Closed-form bounds for a C₂₃H₁₇ radical with four hexagons in the Hubbard model

The molecule is C₂₃H₁₇, with the SMILES [CH2]c1ccc(C=Cc2cccc3ccc4ccccc4c23)cc1. Its 23 carbons, numbered in that order, have one π orbital each, and the 26 bonds are 1–2–…–21, 22–23, 2–23, 5–22, 8–21, 12–21 and 15–20. The Hamiltonian is H = −t Σ hᵢⱼ + U Σ nᵢ↑nᵢ↓, where hᵢⱼ = Σσ (c†ᵢσ cⱼσ + h.c.) hops along a bond. Here t = 1 and U = 3, so energies are in units of t.

We bracket E₀, the lowest energy of this finite lattice model with 23 π electrons, from the bond graph and its spectrum. Working figures are rounded, while bounds come from interval arithmetic.

Bounds are rounded outwards (lower ones down, upper ones up), and working figures to the nearest. Gaps and percentages come from the printed bounds, and a percentage after “at least” is rounded down.

The graph is bipartite, with the 12 atoms 1, 3, 5, 7, 9, 11, 13, 15, 17, 19, 21 and 23 on one sublattice and 11 on the other, so by Lieb's theorem the ground state has spin 1/2. Its adjacency matrix A has one zero eigenvalue, and the others are ±x, where y = x² solves y¹¹ − 26y¹⁰ + 289y⁹ − … − 226 = 0. So x = 2.4744, 2.2041, 2.0043, 1.6984, 1.5016, 1.3246, 1.2178, 1, 0.9504, 0.6645 and 0.5294. Dropping the repulsion gives E₀ ≥ −2Σx ≥ −31.139.

Langer and Mattis's bound splits H − 17.25 by spin, into two copies of Tσ + 0.75Σsᵢ(nᵢσ − ½), where Tσ is one spin's hopping and sᵢ = 2nᵢ,−σ − 1 = ±1 is conserved. With s the diagonal matrix of those signs, each is at least −½tr√(A² + 0.5625 − 0.75(As + sA)). Changing sign on one sublattice reverses only the last term, so by concavity it can be dropped:
E₀ ≥ 17.25 − tr√(A² + 0.5625) ≈ 17.25 − 2(2.5856 + 2.3282 + 2.1400 + 1.8566 + 1.6785 + 1.5222 + 1.4302 + 1.2500 + 1.2107 + 1.0020 + 0.9180) − 0.75 = −19.3440, and the certified bound is E₀ ≥ −19.345.

Counting closed walks avoids the eigenvalues. From tr A² = 52, Jensen's inequality gives E₀ ≥ 17.25 − 23√(52/23 + 0.5625) ≥ −21.397. The graph has 26 bonds, 36 two-bond paths, 49 three-bond paths, seven three-armed stars and four 6-cycles, so tr A⁴ = 2×26 + 4×36 = 196 and tr A⁶ = 2×26 + 12×36 + 6×49 + 12×7 + 12×4 = 910. The Gauss rule with these moments of y = x² has nodes at the roots of 902y² − 5369y + 4452, 0.9958 and 4.9565, with weights 15.6537 and 7.3463. It can only overestimate √(y + 0.5625), whose fourth derivative is negative, so E₀ ≥ −19.550, which recovers 90% of the 2.052 that Jensen lost.

For upper bounds, let the two spins fill the negative levels of −A with opposite staggered potentials ±Δ. At Δ = 0.9, with ω = √(x² + Δ²), each eigenvalue ±x contributes −x²/ω to the hopping energy and Δ/ω to the total staggered moment.

x | eigenvalues | ω | x²/ω | Δ/ω
2.4744 | 2 | 2.633 | 2.325 | 0.342
2.2041 | 2 | 2.381 | 2.040 | 0.378
2.0043 | 2 | 2.197 | 1.829 | 0.410
1.6984 | 2 | 1.922 | 1.501 | 0.468
1.5016 | 2 | 1.751 | 1.288 | 0.514
1.3246 | 2 | 1.601 | 1.096 | 0.562
1.2178 | 2 | 1.514 | 0.980 | 0.594
1.0000 | 2 | 1.345 | 0.743 | 0.669
0.9504 | 2 | 1.309 | 0.690 | 0.688
0.6645 | 2 | 1.119 | 0.395 | 0.804
0.5294 | 2 | 1.044 | 0.268 | 0.862
0.0000 | 1 | 0.900 | 0.000 | 1.000

The hopping energy is −26.310, and the moment per atom is m = 0.5905. Each atom's double occupancy is (1 − mᵢ²)/4, and uneven moments only lower the total, so this spin-density wave's repulsion is at most 17.25(1 − m²) ≈ 11.235, and E₀ ≤ −15.074. A self-consistent unrestricted determinant reaches −15.156, with |n↑ − n↓| = 0.82 (1), 0.63 (6, 7), 0.60 (3, 9, 11, 13, 23), 0.59 (4, 14, 16, 22), 0.58 (19), 0.57 (10, 17, 18), 0.49 (5, 8, 21), 0.48 (2), 0.47 (20) and 0.46 (12, 15) on the atoms in brackets.

A product of singlets puts the six-electron ground state on the hexagons {2, 3, 4, 5, 22, 23}, {8, 9, 10, 11, 12, 21} and {15, 16, 17, 18, 19, 20} (at most −4.4333 each) and the two-electron one on 6–7 and 13–14 (1.5 − √6.25 = −1.0000 each), and leaves one electron on atom 1. The other six bonds average to zero, so E₀ ≤ −15.299.

With the product of singlets, −19.345 ≤ E₀ ≤ −15.299, a gap of 26% of that state's binding energy from separate atoms. A matrix-product state of bond dimension 200 reaches −17.566, so at least 56% of that gap is on the upper side. The ground state is also a trial state at any other U′, with energy E₀ + (U′ − 3)D, where D = Σ⟨nᵢ↑nᵢ↓⟩. Langer and Mattis's bound is −26.229 at U′ = 1 and −13.390 at U′ = 6, so (−13.390 + 17.566)/3 ≤ D ≤ (−17.566 + 26.229)/2. The mean double occupancy D/23 therefore lies between 0.060 and 0.189.